Gap at charge neutrality of a Dirac cone in a hexagonal superlattice with plane group p31m

In the infinite plane, H = σ·p + U + mσz with p = −i∇ and

U = 0.1 C₂
m = 0.2 − 0.1 C₁ − 0.1 C₃
C₁ = cos x + cos y + cos(x − y)
C₂ = cos(2x − y) + cos(x − 2y) + cos(x + y)
C₃ = sin(2x − y) − sin(x − 2y) − sin(x + y)

The coordinates are the phases of the reciprocal basis vectors b₁ and b₂, the second anticlockwise of the first, and energies are in units of ħ|b₁| times the cone's velocity. Reciprocal vectors G = (h, j) have integer entries, and |G|² = h² + hj + j². Number the bands in order as …, −1, 1, …, continuing from the bare cones. Bound Δ = min E₁(k) − max E₋₁(k).

Bounds, including those on ‖W‖ and |k| below, are rounded outwards (lower ones down, upper ones up). Percentages and bounds on Δ come from the printed numbers.

Subdivision bounds the two entries of W = U + mσz: −0.24 ≤ 0.2 − 0.1 C₁ + 0.1 C₂ − 0.1 C₃ ≤ 0.66 and −0.63 ≤ −0.2 + 0.1 C₁ + 0.1 C₂ + 0.1 C₃ ≤ 0.41. So ‖W‖ ≤ 0.66.

H has no lowest level, so a truncated matrix A gives no bound by itself. In the window |E| < 0.61, and for |k| ≤ 0.578, an omitted wave keeps a margin d = |G| − 0.578 − 0.66 − 0.61. If every d is positive, the omitted block of H − E has an inverse between ±1/d, even while W is being switched on. So by the Schur complement, with N states kept, bands −1 and 1 lie between levels N/2 and N/2 + 1 of A − R and the same levels of A + R, where R = Σ W|p⟩⟨p|W/d over the omitted states. A bound counts only if it falls inside the window. Where a coarse search puts the edges:

states | least d | E₋₁ at Γ, in A | certified | E₁ at Γ, in A | certified
14 | (√3 − 0.578) − 1.27 ≈ −0.12 | −0.1953 | no bound | 0.1941 | no bound
38 | (√7 − 0.578) − 1.27 ≈ 0.80 | −0.19251 | [−0.19287, −0.19214] | 0.18941 | [0.18901, 0.18980]
86 | (√13 − 0.578) − 1.27 ≈ 1.76 | −0.19253 | [−0.19254, −0.19253] | 0.18945 | [0.18944, 0.18945]

In A, E₋₁ is too low with 14 states and too high with 38 states, and E₁ is too low with 38 states and too high with 14 states. The lattice's symmetries, with the spin turned to match and time reversed for each reflection, leave 1/6 of the zone, a quadrilateral with corners Γ = (0, 0), M = (1/2, 0), M′ = (0, 1/2) and K = (1/3, 1/3).

k | bare cones | E₋₁ | E₁
Γ | 0, 0 | [−0.193, −0.192] | [0.189, 0.190]
M | −0.50, 0.50 | [−0.482, −0.481] | [0.473, 0.474]
K | −0.58, 0.58 | [−0.530, −0.529] | [0.519, 0.520]

A is affine in k. On a triangle, the top Ritz value of A + R in the centre's states up to band −1 is convex, and so greatest at a corner. Six triangles give E₋₁ ≤ −0.144:

corners | top Ritz value there
Γ, (0, 1/4), (1/6, 1/6) | −0.144, −0.298, −0.323
Γ, (1/4, 0), (1/6, 1/6) | −0.144, −0.298, −0.323
(0, 1/4), M′, (1/6, 1/6) | −0.305, −0.473, −0.321
(1/6, 1/6), M′, K | −0.329, −0.459, −0.515
(1/6, 1/6), M, K | −0.329, −0.459, −0.515
(1/4, 0), M, (1/6, 1/6) | −0.304, −0.473, −0.321

For E₁, add to A − R a large multiple of the projector on the centre's states up to band −1. By its rank, the least eigenvalue is still at most the level that bounds E₁. That is concave, and so least at a corner. Six triangles give E₁ ≥ 0.140:

corners | least eigenvalue there
Γ, (0, 1/4), (1/6, 1/6) | 0.140, 0.294, 0.319
Γ, (1/4, 0), (1/6, 1/6) | 0.140, 0.294, 0.319
(0, 1/4), M′, (1/6, 1/6) | 0.301, 0.464, 0.317
(1/6, 1/6), M′, K | 0.325, 0.451, 0.504
(1/6, 1/6), M, K | 0.325, 0.451, 0.505
(1/4, 0), M, (1/6, 1/6) | 0.300, 0.464, 0.317

Conversely, E₋₁ ≥ −0.19254 at Γ and E₁ ≤ 0.18945 there too, so Δ ≤ 0.38199. The slack is the distance to that, as a share of its size. Now bisect the worst cell repeatedly, each half keeping its parent's bound if that is better.

triangles | max E₋₁ ≤ | min E₁ ≥ | Δ ≥ | slack | time
6 + 6 | −0.144 | 0.140 | 0.284 | 26% | 0.2 s
24 + 24 | −0.19237 | 0.18928 | 0.38165 | 0.089% | 0.8 s

So 0.38165 ≤ Δ ≤ 0.38199. Discarding the cells whose bounds rule them out puts the maximum within 0.016 of Γ and the minimum within 0.016 of Γ, up to symmetry.